Bose–Hubbard model on the trellis lattice at filling 1/4

Each site of the infinite trellis lattice (the 3.3.3.4.4 tiling, of ladders joined by zigzag bonds) holds any number of bosons, n = b†b. A site has 2 leg bonds, 1 rung bond and 2 zigzag bonds.
H = −Σ_leg K_ij − ½ Σ_rung K_ij − ½ Σ_zigzag K_ij + Σ u_i, with K_ij = b_i†b_j + h.c. and u = 5n(n − 1).
Bound e, the lowest energy per site at mean density ⟨n⟩ = 1/4.

Bounds and percentage ranges are rounded outwards (lower ends down, upper ends up). Gaps and other percentages come from the printed numbers.

Anderson's bound writes H as a sum of overlapping cluster Hamiltonians h, each at least its lowest level. A chemical potential handles the density: replacing u by v = u + 3.5n shifts e by 0.875. Each h conserves N = Σ n, so small N can be diagonalized (levels at or near the minimum are rounded down, to certified floors). For the tail of large N, h is bounded by a sum of one-site floors, since ±K_ij ≤ n_i + n_j.
A leg bond has h = −K₁₂ + (2/7)(v₁ + v₂). On |1, 1⟩, |2, 0⟩ (symmetrized) it is [2, −2; −2, 34/7]. For N = 0…2 the lowest levels are 0, −0.0001, 0.971. For whole n the floor is (10/7)n² − (10/7)n ≥ 0 on each end, so h ≥ 0 for all N.
A rung bond has 1/2 times the h of a leg bond.
A zigzag bond has 1/2 times the h of a leg bond.
So e ≥ −0.875 − 0.0001 + 1/2 × (−0.0001) − 0.0001 ≥ −0.876.

For the star of bonds around a site, let h be 0.51u + 1.44n at the centre, plus the mean of 0.24u + 0.77n − K over its 2 leg neighbours, plus 0.08u + 0.17n − 0.25K for its rung neighbour, plus the mean of 0.17u + 0.34n − 0.5K over its 2 zigzag neighbours. For N = 0…6 the lowest levels are 0, −0.1353, −0.134, −0.039, 0.153, 0.481, 1.055. For whole n the floor is 2.55n² − 2.86n ≥ 0.7n − 1.01 on the centre, 0.6n² − 0.715n ≥ 0.7n − 0.815 on each of 2 tips, 0.4n² − 0.48n ≥ 0.7n − 0.78 on one tip and 0.425n² − 0.505n ≥ 0.7n − 0.78 on each of 2 tips, so h ≥ 0.7N − 4.98, which is at least −0.08 from N = 7 on. The stars add up to H with u replaced by u + 2.72n, so e ≥ −0.68 − 0.1353 ≥ −0.816.

Trial states bound e from above. The best Gutzwiller product of one-site states that was found has probabilities P(0), P(1), … ≈ 0.756, 0.239, 0.005, <0.001, … with |⟨b⟩| = 0.48. From its unrounded amplitudes, on-site energy 0.0564 and hopping −0.7963 give e ≤ −0.739. Products of clusters of 2 sites, holding 1/2 of the leg bonds, give −0.745. Those of 3 sites, holding 2/3 of the leg bonds, give −0.747. Those of 4 sites, holding 3/4 of the leg bonds, give −0.748.

In the table, a cluster's bonds first have equal weights within a class, each with its share of its ends. Then each u, n and bond gets its own weight. The chemical potential is optimized for every entry. Sectors up to the listed N (lower for a row's smaller clusters) are certified one by one, on symmetric states, which hold the lowest level by Perron–Frobenius. A double star is a bond and every bond that touches it. A star's rim is the bonds among its tips. 'With all neighbours' adds every adjacent site, and all bonds among them. Gaps from the reweighted bounds to −0.748 are relative to T = 0.798, the size of the hopping energy in the cluster product.
clusters | sites | N ≤ | states in the largest sector | e ≥ (equal) | e ≥ (reweighted) | gap | seconds
bonds | 2, 2, 2 | 24 | 13 | −0.876 | −0.876 | 16% | 0.2
triangles + rung bonds | 3, 2 | 4 | 9 | −0.876 | −0.876 | 16% | 0.05
4-rings + zigzag bonds | 4, 2 | 5 | 14 | −0.876 | −0.876 | 16% | 0.04
two triangles on one bond + rung bonds | 4, 2 | 5 | 28 | −0.876 | −0.876 | 16% | 0.06
stars | 6 | 7 | 308 | −0.818 | −0.815 | 8.4% | 0.3
stars with their rims | 6 | 7 | 416 | −0.816 | −0.814 | 8.3% | 0.3
double stars | 9, 10, 8 | 12 | 37854 | −0.808 | −0.797 | 6.1% | 21
triangles with all neighbours | 10 | 12 | 147322 | −0.798 | −0.793 | 5.6% | 100
bonds with all neighbours | 9, 10, 8 | 12 | 73766 | −0.805 | −0.796 | 6.0% | 32

Once averaged over the lattice's symmetries, a state has the same ⟨n⟩, ⟨u⟩ and ⟨K⟩ throughout each class, and reweighting exploits that. The optimum of the equally weighted triangles with all neighbours has these uncertified averages:
part | averages | its best share of the class's u or K
α: 1 site of degree 5 | ⟨n⟩ = 0.25, ⟨u⟩ = 0.031 | 0.20
β: 2 sites of degree 5 | ⟨n⟩ = 0.25, ⟨u⟩ = 0.033 | 0.47
γ: 2 sites of degree 3 | ⟨n⟩ = 0.25, ⟨u⟩ = 0.028 | 0.14
δ: 1 site of degree 1 | ⟨n⟩ = 0.21, ⟨u⟩ = 0.022 | 0.02
ε: 2 sites of degree 2 | ⟨n⟩ = 0.25, ⟨u⟩ = 0.024 | 0.10
ζ: 2 sites of degree 2 | ⟨n⟩ = 0.28, ⟨u⟩ = 0.023 | 0.07
2 zigzag bonds α–β | ⟨K⟩ = 0.45 | 0.61
2 leg bonds α–γ | ⟨K⟩ = 0.47 | 0.29
1 rung bond α–δ | ⟨K⟩ = 0.42 | 0.29
1 leg bond β–β | ⟨K⟩ = 0.46 | 0.33
2 zigzag bonds β–γ | ⟨K⟩ = 0.46 | 0.31
2 leg bonds β–ε | ⟨K⟩ = 0.48 | 0.35
2 rung bonds β–ζ | ⟨K⟩ = 0.46 | 0.71
2 zigzag bonds γ–ε | ⟨K⟩ = 0.47 | 0.08
1 leg bond ζ–ζ | ⟨K⟩ = 0.55 | 0.03
After reweighting, ⟨u⟩ = 0.033 on sites, ⟨K⟩ = 0.47 on zigzag bonds, ⟨K⟩ = 0.48 on leg bonds and ⟨K⟩ = 0.46 on rung bonds. Leaving the weights of n, of u or of the bonds unoptimized gives −0.797, −0.795 or −0.797. With all weights free, also making equivalent sites agree on every P(n) up to n = 4 adds nothing visible. At the reweighted optimum (−0.793) the 10-site cluster has N = 2 and 3 with weights 0.50 and 0.50, and P(n) ≈ 0.753, 0.244, 0.003, <0.001, … on a site of degree 5, against 0.755, 0.240, 0.005, <0.001, … in the cluster product. Thus −0.793 ≤ e ≤ −0.748, and the Gutzwiller bound is too high by 1.1% to 6.8% of T.

With the hopping scaled by s, using reweighted stars with their rims:
s | e ≥ | Gutzwiller e ≤ | its largest |⟨b⟩|
1/4 | −0.197 | −0.170 | 0.45
1/2 | −0.400 | −0.352 | 0.46
3/4 | −0.605 | −0.543 | 0.47
5/4 | −1.025 | −0.940 | 0.48
3/2 | −1.237 | −1.145 | 0.48
2 | −1.664 | −1.560 | 0.49
As e is concave in s, the true hopping energy at s = 1 is at least (−1.664 + 0.748)/1 = −0.916 and at most (−0.748 + 0.197)/0.75 < −0.734.